A Delsarte–Yudin test of a cyclic code of length 5 and dimension 5 over GF(2) as a ground state of exp(−2r²) on S⁴

N = 32 classical particles lie on the unit sphere in ℝ⁵, and r is the chord between two. The energy E sums exp(−2r²) over all 496 pairs, and E₀ is its minimum. The candidate is the sequences of length 5 over GF(2) that obey the linear recurrence with characteristic polynomial z⁵ + 1, with each symbol replaced by ±1 and the whole vector normalized.

Bounds are rounded outwards (lower ones down, upper ones up). Unlike other decimals, differences from a bound (also as percentages) use its printed value, and shares of the slack are rounded so that they add up.

Words that differ in w places have the inner product 1 − (2/5)w. The code is linear, and listing it gives each word's partners as 5 at w = 1, 10 at w = 2, 10 at w = 3, 5 at w = 4, 1 at w = 5.

With t = x·y = 1 − r²/2, a pair has f(t) = exp(4t − 4). The zonal polynomials of S⁴ are P₁ = t, P₂ = (5t² − 1)/4, P₃ = (7t³ − 3t)/4, P₄ = (21t⁴ − 14t² + 1)/8, P₅ = (33t⁵ − 30t³ + 5t)/8, P₆ = (429t⁶ − 495t⁴ + 135t² − 5)/64, … Decimals are calculated from unrounded values, and then rounded.
t | partners n | f | P₂ | P₃ | P₄ | P₅
−1 | 1 | 0.000335463 | 1 | −1 | 1 | −1
−3/5 | 5 | 0.00166156 | 1/5 | 9/125 | −103/625 | 357/3125
−1/5 | 10 | 0.00822975 | −1/5 | 17/125 | 37/625 | −301/3125
1/5 | 10 | 0.0407622 | −1/5 | −17/125 | 37/625 | 301/3125
3/5 | 5 | 0.201897 | 1/5 | −9/125 | −103/625 | −357/3125
So E/N = ½ Σ n f = 0.75402. The candidate's structure factors S_k = 1 + Σ n P_k are S₁ = 0, S₂ = 0, S₃ = 0, S₄ = 192/125, S₅ = 0, S₆ = 5632/3125, so it's a 3-design. Any configuration's S_k are sums of squares, and for h = Σ c_k P_k,
2E/N = 32c₀ − h(1) + Σ n (f − h) + Σ_(k≥1) c_k S_k.
A bound needs h ≤ f and c₁, c₂, … ≥ 0.

In an ideal 5-design, the 31 partners would have Σt = −1, Σt² = 27/5, Σt³ = −1, Σt⁴ = 61/35, Σt⁵ = −1. Gauss quadrature puts them at the roots of 42t³ + 35t² − 8t − 5, that is at −0.8978, −0.3333, 0.3978, with weights 1.85, 14.95, 14.19. Let h touch f nearby. The divided differences of f at −4/5, −4/5, −1/3, −1/3, 2/5, 2/5 are
order 0: 0.000746586, 0.000746586, 0.00482795, 0.00482795, 0.090718, 0.090718
order 1: 0.00298634, 0.00874578, 0.0193118, 0.117123, 0.362872
order 2: 0.0123417, 0.0226415, 0.133379, 0.335112
order 3: 0.022071, 0.0922809, 0.275092
order 4: 0.0585082, 0.152342
order 5: 0.078195
Newton's products expand as
t + 4/5 = 4/5 + P₁
(t + 4/5)² = 21/25 + (8/5) P₁ + (4/5) P₂
(t + 4/5)²(t + 1/3) = 3/5 + (841/525) P₁ + (116/75) P₂ + (4/7) P₃
(t + 4/5)²(t + 1/3)² = 1366/2625 + (2482/1575) P₁ + (2236/1125) P₂ + (136/105) P₃ + (8/21) P₄
(t + 4/5)²(t + 1/3)²(t − 2/5) = 602/5625 + (1202/2625) P₁ + (5048/5625) P₂ + (3604/3465) P₃ + (32/45) P₄ + (8/33) P₅
So h = 0.0655604 + 0.186096 P₁ + 0.230472 P₂ + 0.169726 P₃ + 0.0778942 P₄ + 0.0189564 P₅. The slack f − h = (t + 4/5)²(t + 1/3)²(t − 2/5)² f⁽⁶⁾(ξ)/720 is nonnegative, like every derivative of f. Hence E₀/N ≥ (32c₀ − h(1))/2 ≈ (32 × 0.0655604 − 0.748705)/2, and
0.6746 ≤ E₀/N ≤ 0.7541.

These bounds differ by 0.0795, which is 24% of the 0.336 saved over random positions. Of the slack, 0.7% comes from t = −1, 0.4% from t = −3/5, 0.7% from t = −1/5, 4.6% from t = 1/5, 18.3% from t = 3/5 and 75.3% from S₄. The candidate is not a ground state: numerical descent reaches a verified E/N ≤ 0.6775, which is below the candidate's E/N by 0.0765, or 96% of the gap. So 0.6746 ≤ E₀/N ≤ 0.6775.

Lower degrees give 0.24 (degree 1, contacts at −0.032), 0.43 (degree 2, contacts at −1, 0.147), 0.63 (degree 3, contacts at −0.495, 0.342) and 0.671 (degree 4, contacts at −1, −0.365, 0.391).